Particular solutions in a convex quadrilateral

The vertices are A(0, 0), B(7, 1), C(2, 3) and D(0, 2), anticlockwise. Enclose the lowest eigenvalues of the continuum −∇² with hard walls.

Bounds are rounded outwards (lower ones down, upper ones up), and the relative error ε is rounded up.

In polar coordinates about a corner, with θ = 0 on the next side and continuous across the polygon, write [ν] = J_ν(1.52r) sin νθ. If ν is a multiple of 180°/angle, this vanishes on both adjacent sides. The sum u of the terms below solves −∇²u = 1.52²u exactly, and is fitted to be small on the walls. Every fit starts from an accurate finite-element estimate of the level.

corner | angle | terms | r, θ at (2, 1.6) | value there
A | 81.87° | 0.08[2.199] + 0.1[4.397] − 0.15[6.596] | 2.561, 30.5° | 0.047
B | 29.93° | 0.07[6.014] | 5.036, 15.0° | 0.025
C | 131.63° | 1.46[1.367] − 1.4[2.735] + 1.76[4.102] − 0.52[5.470] + 0.14[6.837] | 1.400, 63.4° | 0.682
D | 116.57° | 1.11[1.544] + 0.63[3.088] − 0.03[4.633] − 2.35[6.177] + 0.47[7.721] | 2.040, 78.7° | 0.247

side | u at its midpoint, corner by corner | proved bound on its size along the side
AB | 0.7500 − 0.7455 = 0.0045 | 0.016
BC | −0.045 + 0.047 = 0.002 | 0.025
CD | −0.0022 + 0.0064 = 0.0042 | 0.012
DA | −0.0076 + 0.0118 = 0.0042 | 0.019

On the disc of radius 1.25 about (2, 1.6), the angular mean of u is 1.001 J₀(1.52r), whose square integrates to 1.001²π×1.25²(J₀² + J₁²), with J₀ = 0.282 and J₁ = 0.581 at the rim. So ‖u‖ ≥ 1.43. Then ε = (wall maximum)√area/‖u‖ ≤ 0.025√11.5/1.43 ≤ 0.060, and Moler–Payne puts a level between 1.52²/(1 ± ε), in [2.17, 2.46]. It is λ₁, since finite elements prove λ₂ ≥ 4.03. Longer sums, with the wavenumber refitted, give:

terms | relative error ε | lower | upper | time
16 | 0.022 | 2.25 | 2.37 | 0.1 s
24 | 0.0031 | 2.301 | 2.316 | 0.1 s
32 | 0.0014 | 2.3055 | 2.3121 | 0.2 s
40 | 0.00022 | 2.3082 | 2.3093 | 0.2 s
48 | 4.1×10⁻⁵ | 2.30868 | 2.30888 | 0.4 s

With one corner left out and all 32 terms placed at the others, ε is 0.029 without C (ν = 1.367), 0.012 without D (ν = 1.544), 0.00076 without B (ν = 6.014) and 0.00031 without A (ν = 2.199).

Higher levels are enclosed in the same way, and numbered by finite-element bounds on their neighbours.

level | the one before ≤ | the next ≥ | ε, 48 terms | enclosure
2 | 2.31 | 5.91 | 0.00042 | 4.0666 to 4.0702
3 | 4.07 | 7.35 | 0.00076 | 5.9827 to 5.9919
4 | 5.99 | 8.43 | 0.0021 | 7.458 to 7.491